An off-centre donor in a parabolic wire and a parallel magnetic field

The confinement has ω_x = 1 and ω_y = 1, and B = 1 lies along z. In effective atomic units and without spin, H = ½(p + A)² + ½(x − 0.5)² + ½y² − 1/r, with A = (−½y, ½x, 0). Enclose E, the lowest level with even parity under z → −z, in the 3D continuum.

Bounds, including intermediate ones, are rounded outwards (lower ones down, upper ones up). Gaps and percentages come from the printed numbers.

Expanded, H = H₀ − 1/r with H₀ = ½p² + 0.625ρ² − ½x + ½L_z + 0.125, where ρ² = x² + y². Its normal modes have Ω⁴ − 3Ω² + 1 = 0, or Ω = 0.6180 and 1.618, and motion along z is free. So its spectrum in the sector starts at E₀ ≈ 1.118.

By the diamagnetic inequality, 0.35(p + A)² − 1/r ≥ −0.5/0.7. The rest of H is at least 0.5678, so E ≥ −0.1465. Giving 0.3p² to the attraction puts its level n = 1 at −0.5/0.6. Then H₀ − 0.3p² has Ω⁴ − 1.5Ω² + 0.0625 = 0, or Ω = 0.20711 and 1.2071; and a classical minimum of −0.075, so it's at least 0.6321. Together, E ≥ −0.2013. From above, the trial function e^(−λr) with nℓ, m = 1s, 0 has ⟨H⟩ = 0.5λ² − λ + 0.125 + 1.25/λ², and λ = 1.6 gives E ≤ 0.2933.

To prove E ≥ ε, show that H − ε has no negative eigenvalue. For a share t of the kinetic energy, write H − ε = [t(p² + λ²)/2 − 1/r] + W. The bracket is diagonal in the Sturmians, which are Coulomb functions with the common exponent λ and ⟨1/r⟩ = 1. Its entries are tλn − 1, with n = radial nodes + ℓ + 1, so only the first few are negative. If W ≥ 0, then W ≥ WP(PWP)⁻¹PW for any projector P (Aronszajn), and with P on a few Sturmians that leaves a finite matrix. For one function φ, with w = ⟨s, Wφ⟩ on each Sturmian s, the determinant changes sign, so that one negative eigenvalue is lifted, if ⟨φ, Wφ⟩ + Σw²/(tλn − 1) < 0. Sturmians left out of a table have w = 0.

Take t = 0.45, λ = 1.8 and ε = 0.053. Then H₀ − 0.225p² has Ω⁴ − 1.875Ω² + 49/256 = 0, or Ω = 0.329156 and 1.32916; and a classical minimum of −9/280, so it's at least 0.79701. That is at least ε + tλ²/2 = 0.782, so W ≥ 0. For the single Sturmian φ with nℓ, m = 1s, 0, which L_z annihilates,
  Wφ = [0.99/r − 1.548 + 0.625ρ² − ½x]φ.
The table has each operator's element between s and φ at λ = 1. By scaling, w is their sum with the weights −1.548/1.8 = −0.86, 0.625/1.8³ ≈ 0.10717 and −0.5/1.8² ≈ −0.15432, plus 0.99 for s = φ.
s (nℓ, m) | overlap | ρ² | x | w | tλn − 1 | w²/(tλn − 1)
1s, 0 | 1 | 2 | 0 | 0.3443 | −0.19 | −0.6239
2s, 0 | −√2/2 | −3√2 | 0 | 0.1534 | 0.62 | 0.03795
2p, 1 | 0 | 0 | −1 | 0.1543 | 0.62 | 0.03840
2p, −1 | 0 | 0 | 1 | −0.1543 | 0.62 | 0.03840
3s, 0 | 0 | 2√3 | 0 | 0.3712 | 1.43 | 0.09636
3p, 1 | 0 | 0 | 1/2 | −0.07716 | 1.43 | 0.004163
3p, −1 | 0 | 0 | −1/2 | 0.07716 | 1.43 | 0.004163
3d, 0 | 0 | −√6 | 0 | −0.2625 | 1.43 | 0.04819
4s, 0 | 0 | −1 | 0 | −0.1072 | 2.24 | 0.005130
4d, 0 | 0 | 1 | 0 | 0.1072 | 2.24 | 0.005130
The last column and ⟨φ, Wφ⟩ = 0.3443 add up to −0.0017 < 0. That lifts the bracket's only negative entry, so E ≥ 0.053.

Now P takes all Sturmians with n ≤ N. The upper bound is Rayleigh–Ritz's in the same shells, with its own λ, and both are checked in interval arithmetic.
N | functions | λ | t | lower | upper | gap/binding | seconds, given λ
1 | 1 | 1.9 | 0.42 | 0.061 | 0.30 | 0.24 | 0.01
2 | 4 | 2.5 | 0.27 | 0.087 | 0.193 | 0.11 | 0.01
3 | 10 | 2 | 0.37 | 0.112 | 0.148 | 0.036 | 0.02
5 | 35 | 3 | 0.193 | 0.1245 | 0.1295 | 0.0050 | 0.04
7 | 84 | 3 | 0.193 | 0.12704 | 0.12761 | 5.8e-4 | 0.08
10 | 220 | 3 | 0.19 | 0.127358 | 0.127389 | 3.1e-5 | 0.2
14 | 560 | 3 | 0.19 | 0.12737739 | 0.12737819 | 8.1e-7 | 1
With E₀ ≈ 1.118033989, the binding energy obeys 0.99065579 ≤ E₀ − E ≤ 0.99065660, and relative gaps use its lower end. The earlier lower bounds fall short of the best upper one by 28% (diamagnetic inequality), 33% (shared kinetic energy) and 7.5% (one-function projection).

Perturbation theory from −1/2 adds 1.375 at first order, and −1075/192 (ℓ = 0), −0.5625 (ℓ = 1) and −125/96 (ℓ = 2) at second order. Its total, −6.59, is below the best lower bound by 678% of the binding energy.

Keeping only the lowest angular momenta, at N = 10 and the same λ, with t searched afresh:
max ℓ | its weight in ψ at N = 14 (uncertified) | lower | upper
0 | 0.9337 | 0.067 | 0.223
1 | 0.0416 | 0.107 | 0.166
2 | 0.0211 | 0.1227 | 0.1351
3 | 0.0022 | 0.1255 | 0.1305
4 | 0.0010 | 0.12678 | 0.12827

The best Ritz function's moments (uncertified), with the first trial's in brackets, are ⟨1/r⟩ ≈ 1.38 (1.60), ⟨x²⟩ ≈ 0.387 (0.391), ⟨y²⟩ ≈ 0.319 (0.391), ⟨z²⟩ ≈ 0.609 (0.391), ⟨x⟩ ≈ 0.233 (0) and ⟨L_z⟩ ≈ −0.0281 (0).

Varying the offset, which leaves E₀ the same:
offset | binding at least | at most
0.05 | 1.05828 | 1.05829
0.3 | 1.03404 | 1.03406
0.5 | 0.99065 | 0.99066
0.65 | 0.94527 | 0.94529

The sector's lowest level of H + gx is concave in g, and its slope is the mean ⟨x⟩. So the chords between lower bounds at ±g and E ≤ 0.12737819 enclose that mean.
g | lower at g | lower at −g | mean ≥ | ≤
0.1 | 0.14811855 | 0.10148851 | 0.207 | 0.259
0.01 | 0.12967803 | 0.12502534 | 0.2299 | 0.2353
0.002 | 0.12784162 | 0.12691110 | 0.2317 | 0.2336